Two-electron density-matrix bounds for malonaldehyde enol (C₃H₄O₂), (10e, 9o)

The model geometry is planar Cs, with these bond lengths in Å: C1–O1 1.31; C1–C2 1.36; C2–C3 1.43; C3–O2 1.23; O1–H1 1.00; C1–H2 1.09; C2–H3 1.07; C3–H4 1.10. Angles: O1–C1–C2 124°, C3–C2–C1 120°, O2–C3–C2 124°, H2–C1–C2 122°, H3–C2–C1 121°, H1–O1–C1 107°, H4–C3–C2 116°. Dihedrals: O1–C1–C2–C3 0°, O2–C3–C2–C1 0°, H1–O1–C1–C2 0°. H is the Coulomb Hamiltonian of 10 electrons in the 9 natural orbitals of a ¹A′ CASSCF/cc-pVDZ solution, with 14 inner orbitals (14 a′) kept full. This finite model is defined by its integrals in double precision, and its lower bounds say nothing about the continuum.

Orbitals (Cs labels; main atomic weights):
1 (a″): π(C1–O1); O1 2p 82%, C1 2p 17%
2 (a′): σ(C3–O2, O1–H1); O1 2p 44%, O2 2p 19%, H1 1s 18%
3 (a′): σ(C3–O2); O2 2p 46%, O1 2p 21%, C3 2p 18%
4 (a″): π(C–C, C–O); C2 2p 45%, C3 2p 23%, C1 2p 14%
5 (a″): π(C1–C2, C3–O2); O2 2p 59%, C2 2p 15%
6 (a″): π*(C–O, C–C); C1 2p 32%, C3 2p 32%, O2 2p 21%
7 (a″): π*(C–C, C–O); C2 2p 31%, C3 2p 27%, C1 2p 23%
8 (a′): σ*(C3–O2, O1–H1); H1 1s 24%, C3 2p 19%, O2 2p 18%
9 (a′): σ*(C3–O2, O1–H1); H1 1s 36%, O1 2p 12%, C3 2p 12%, non-valence 12%

The determinant Φ with occupations |222220000⟩ lies at −265.6515 hartree. E is H's lowest singlet eigenvalue, in millihartree (mEh) from there, and −E will be called the correlation energy. How closely does each positivity condition bound E, and what does it forbid?

Energy bounds are rounded outwards (lower ones down, upper ones up). The gaps and percentages that follow come from the printed numbers, and are rounded down where marked ≥.

⟨H⟩ is linear in the one- and two-electron density matrices (the moments), so its minimum under conditions that every state obeys is a lower bound, here certified in interval arithmetic. The minimizing moments are called the optimum. With annihilators a, occupations n = a†a and their total N, ⟨B†B⟩ ≥ 0 for any linear combination B of monomials aa (D), a†a† (Q) or a†a (G). For aaa (T1) or a†aa (T2), the three-electron terms cancel in ⟨B†B + BB†⟩ ≥ 0. The moments are spin-invariant, and obey the sum rules ⟨X(N − 10)⟩ = ⟨XS_z⟩ = 0 for X = 1 or a†a. So the 10 electrons form 15 singlet and 30 triplet pairs, and the 8 holes 10 and 18. The 906 distinct moments fill blocks of these sizes.
operators | A′ | A″
D, Q, spin 0 | 25 | 20
D, Q, spin 1 | 16 | 20
G, spin 0 | 41 | 40
G, spin 1 | 41 | 40
T1, spin 1/2 | 120 | 120
T1, spin 3/2 | 44 | 40
T2, spin 1/2 | 364 | 365
T2, spin 3/2 | 164 | 160

H couples Φ by V = 113 mEh to a function with occupations |222111100⟩ that lies Δ = 1131 above it, so those two alone reach about Δ/2 − √(V² + Δ²/4) = −11. Full CI (2,676 ¹A′ functions) gives a state Ψ with the leading weights |222220000⟩ 0.926, |222111100⟩ 0.013, |222202000⟩ 0.013, |222022000⟩ 0.0046, |211220011⟩ 0.0044, |222020200⟩ 0.0036 and occupations 1.991, 1.980, 1.979, 1.961, 1.937, 0.069, 0.041, 0.022, 0.021. Ψ proves E ≤ −119.801 and is numerically exact, so a lower bound's gap to that is its own slack. Among cheaper upper bounds, CISD (121 functions) gives −112.9, CISDT (541 functions) gives −114.0 and CISDTQ (1,395 functions) gives −119.643.

In the ladder, Pauli caps each spin orbital at one electron. An eigenvalue is the least value of a condition's mean square over B with coefficients of norm 1, and the last column has those below −10⁻⁵ of the next two conditions, at each optimum.
conditions | E ≥ | gap | gap over −E | seconds | eigenvalues
D | −11186 | 11066.199 | 9237% | 0.8 | Q −4.0, G −20
D+Pauli | −7498 | 7378.199 | 6159% | 0.8 | Q −1.0, G −7.2
DQ | −1175 | 1055.199 | 881% | 1.0 | G −3.0, T1 −0.50
DG | −137.78 | 17.979 | 15% | 1.4 | Q −0.034, T1 −0.028
DQG | −128.47 | 8.669 | 7.2% | 1.6 | T1 −0.0085, T2 −0.016
DQG+T1 | −122.52 | 2.719 | 2.3% | 3.4 | T2 −0.0052
DQG+T2 | −120.110 | 0.309 | 0.26% | 27 | –
DQG+T1+T2 | −120.110 | 0.309 | 0.26% | 26 | –

D alone lets orbital 3 [σ(C3–O2)] hold 4.70 electrons, and Pauli closes 33% of the D gap.

The D+Pauli optimum violates Q, for example on orbital 1 [π(C1–O1)]. For B = a†₁↑a†₁↓, B†B = (1−n₁↑)(1−n₁↓) = 1 − n₁↑ − n₁↓ + n₁↑n₁↓ has the mean 0.003 in Ψ, but −0.874 in that optimum. In all, Q closes 86% of the D+Pauli gap. Imposing this inequality alone gives E ≥ −7130, or 5.8% of the gain from Q.

The DQ optimum violates G, for example on orbitals 5 [π(C1–C2, C3–O2)], 6 [π*(C–O, C–C)] and 7 [π*(C–C, C–O)]. Take B₁ = a†₅↑a₆↓ and B₂ = a†₅↑a₇↓.
rounded mean of | Ψ | DQ
B₁†B₁ = (1−n₅↑)n₆↓ = n₆↓ − n₅↑n₆↓ | 0.019 | 0.001
B₂†B₂ = (1−n₅↑)n₇↓ = n₇↓ − n₅↑n₇↓ | 0.008 | −0.122
B₁†B₂ = (1 − n₅↑)a†₆↓a₇↓ | −0.004 | −0.472
The last column's −0.122 for B₂ is already impossible, and the cross term makes it worse. For B = B₁ + B₂, ⟨B†B⟩ = 0.001 − 0.122 − 2×0.472 = −1.065, against 0.019 in Ψ. In all, G closes 99.2% of the DQ gap. Imposing this 2×2 block alone gives E ≥ −1166, or 0.9% of the gain from G. All of G on these 3 orbitals gives E ≥ −1151, or 2.3% of that gain.

The DG optimum violates Q, for example on orbitals 1 [π(C1–O1)], 5 [π(C1–C2, C3–O2)] and 6 [π*(C–O, C–C)]. Take B₁ = a†₆↑a†₆↓, B₂ = a†₅↑a†₅↓ and B₃ = a†₁↑a†₁↓.
rounded mean of | Ψ | DG
B₁†B₁ = (1−n₆↑)(1−n₆↓) = 1 − n₆↑ − n₆↓ + n₆↑n₆↓ | 0.951 | 0.944
B₂†B₂ = (1−n₅↑)(1−n₅↓) = 1 − n₅↑ − n₅↓ + n₅↑n₅↓ | 0.019 | 0.020
B₃†B₃ = (1−n₁↑)(1−n₁↓) = 1 − n₁↑ − n₁↓ + n₁↑n₁↓ | 0.003 | 0.004
B₁†B₂ = a₆↓a₆↑a†₅↑a†₅↓ = a†₅↑a†₅↓a₆↓a₆↑ | −0.113 | −0.134
B₁†B₃ = a₆↓a₆↑a†₁↑a†₁↓ = a†₁↑a†₁↓a₆↓a₆↑ | −0.033 | −0.080
B₂†B₃ = a₅↓a₅↑a†₁↑a†₁↓ = a†₁↑a†₁↓a₅↓a₅↑ | 0.003 | −0.002
For B = B₁ + 3B₂ + 3B₃, the last column gives ⟨B†B⟩ = 0.944 + 9×0.020 + 9×0.004 − 6×0.134 − 6×0.080 − 18×0.002 = −0.160, against 0.327 in Ψ. In all, Q closes 52% of the DG gap. Imposing this 3×3 block alone gives E ≥ −137.56, or 2.4% of the gain from Q. All of Q on these 3 orbitals gives E ≥ −137.32, or 4.9% of that gain.

The DQG optimum violates T1, for example on orbitals 4 [π(C–C, C–O)], 5 [π(C1–C2, C3–O2)] and 7 [π*(C–C, C–O)]. Take B₁ = a₇↓a₅↑a₄↑ and B₂ = a₇↑a₅↑a₄↓ (braces are anticommutators).
rounded mean of | Ψ | DQG
{B₁†, B₁} = n₄↑n₅↑n₇↓ + (1−n₄↑)(1−n₅↑)(1−n₇↓) = 1 − n₄↑ − n₅↑ − n₇↓ + n₄↑n₅↑ + n₄↑n₇↓ + n₅↑n₇↓ | 0.0043 | 0.0012
{B₂†, B₂} = n₄↓n₅↑n₇↑ + (1−n₄↓)(1−n₅↑)(1−n₇↑) | 0.0072 | 0.0008
{B₁†, B₂} = [n₅↑ + (1−n₅↑)]a†₄↑a†₇↓a₇↑a₄↓ = a†₄↑a†₇↓a₇↑a₄↓ | 0.0012 | 0.0029
In the last column the cross term's size exceeds the Cauchy–Schwarz limit √(0.0012×0.0008) = 0.0010. For B = B₁ − B₂, ⟨B†B + BB†⟩ = 0.0012 + 0.0008 − 2×0.0029 = −0.0038, against 0.0091 in Ψ. In all, T1 closes 69% of the DQG gap. Imposing this 2×2 block alone gives E ≥ −128.44, or 0.5% of the gain from T1. All of T1 on these 3 orbitals gives E ≥ −128.34, or 2.2% of that gain.

The DQG optimum violates T2, for example on orbitals 4 [π(C–C, C–O)], 6 [π*(C–O, C–C)] and 7 [π*(C–C, C–O)]. Take B₁ = a†₄↓a₆↑a₄↑ and B₂ = a†₇↓a₇↑a₆↑.
rounded mean of | Ψ | DQG
{B₁†, B₁} = n₄↑(1−n₄↓)n₆↑ + (1−n₄↑)n₄↓(1−n₆↑) = n₄↓ − n₄↑n₄↓ + n₄↑n₆↑ − n₄↓n₆↑ | 0.0057 | 0.0009
{B₂†, B₂} = n₆↑n₇↑(1−n₇↓) + (1−n₆↑)(1−n₇↑)n₇↓ | 0.0035 | 0.0007
{B₁†, B₂} = −[n₆↑ + (1−n₆↑)]a†₄↑a†₇↓a₇↑a₄↓ = −a†₄↑a†₇↓a₇↑a₄↓ | −0.0012 | −0.0029
In the last column the cross term's size exceeds the Cauchy–Schwarz limit √(0.0009×0.0007) = 0.0008. For B = B₁ + B₂, ⟨B†B + BB†⟩ = 0.0009 + 0.0007 − 2×0.0029 = −0.0042, against 0.0068 in Ψ. In all, T2 closes 96% of the DQG gap. Imposing this 2×2 block alone gives E ≥ −128.41, or 0.7% of the gain from T2. All of T2 on these 3 orbitals gives E ≥ −128.31, or 1.9% of that gain.

T2 closes 89% of the DQG+T1 gap. Its eigenvalue −0.0052 at that optimum belongs to B = 0.24 n₅↑a₆↑ − 0.22 a†₅↑a₆↑a₄↑ + 0.21 n₅↓a₆↑ − 0.18 a†₅↓a₆↑a₄↓ − 0.16 n₆↓a₆↑ + …

The optima's moments, here and above, are uncertified. In this selection, n with no arrow counts both spins, and S is an orbital's spin.
rounded mean of | Ψ | DQG+T1+T2 | DQG+T1 | DQG | DQ
n₁ | 1.991 | 1.991 | 1.990 | 1.986 | 1.154
n₂ | 1.980 | 1.979 | 1.979 | 1.978 | 1.001
n₃ | 1.979 | 1.978 | 1.977 | 1.976 | 1.000
n₄ | 1.961 | 1.961 | 1.960 | 1.956 | 1.675
n₅ | 1.937 | 1.937 | 1.934 | 1.929 | 1.158
n₆ | 0.069 | 0.070 | 0.073 | 0.083 | 1.000
n₇ | 0.041 | 0.041 | 0.042 | 0.046 | 1.011
n₈ | 0.022 | 0.022 | 0.023 | 0.023 | 1.000
n₉ | 0.021 | 0.021 | 0.022 | 0.023 | 1.000
a†₆↑a†₆↓a₅↓a₅↑ | −0.113 | −0.114 | −0.116 | −0.133 | −0.080
a†₆↑a†₆↓a₄↓a₄↑ | −0.068 | −0.068 | −0.067 | −0.063 | −0.060
a†₇↑a†₇↓a₄↓a₄↑ | −0.062 | −0.062 | −0.067 | −0.095 | 0.046
S₆·S₇ | −0.013 | −0.013 | −0.012 | −0.008 | 0.339
S₄·S₅ | −0.010 | −0.010 | −0.009 | −0.007 | −0.011

So −120.110 ≤ E ≤ −119.801. CISD provably holds at least 112.9/128.47 ≥ 87.8% of the correlation energy by DQG, and 112.9/120.110 ≥ 93.9% by DQG+T1+T2.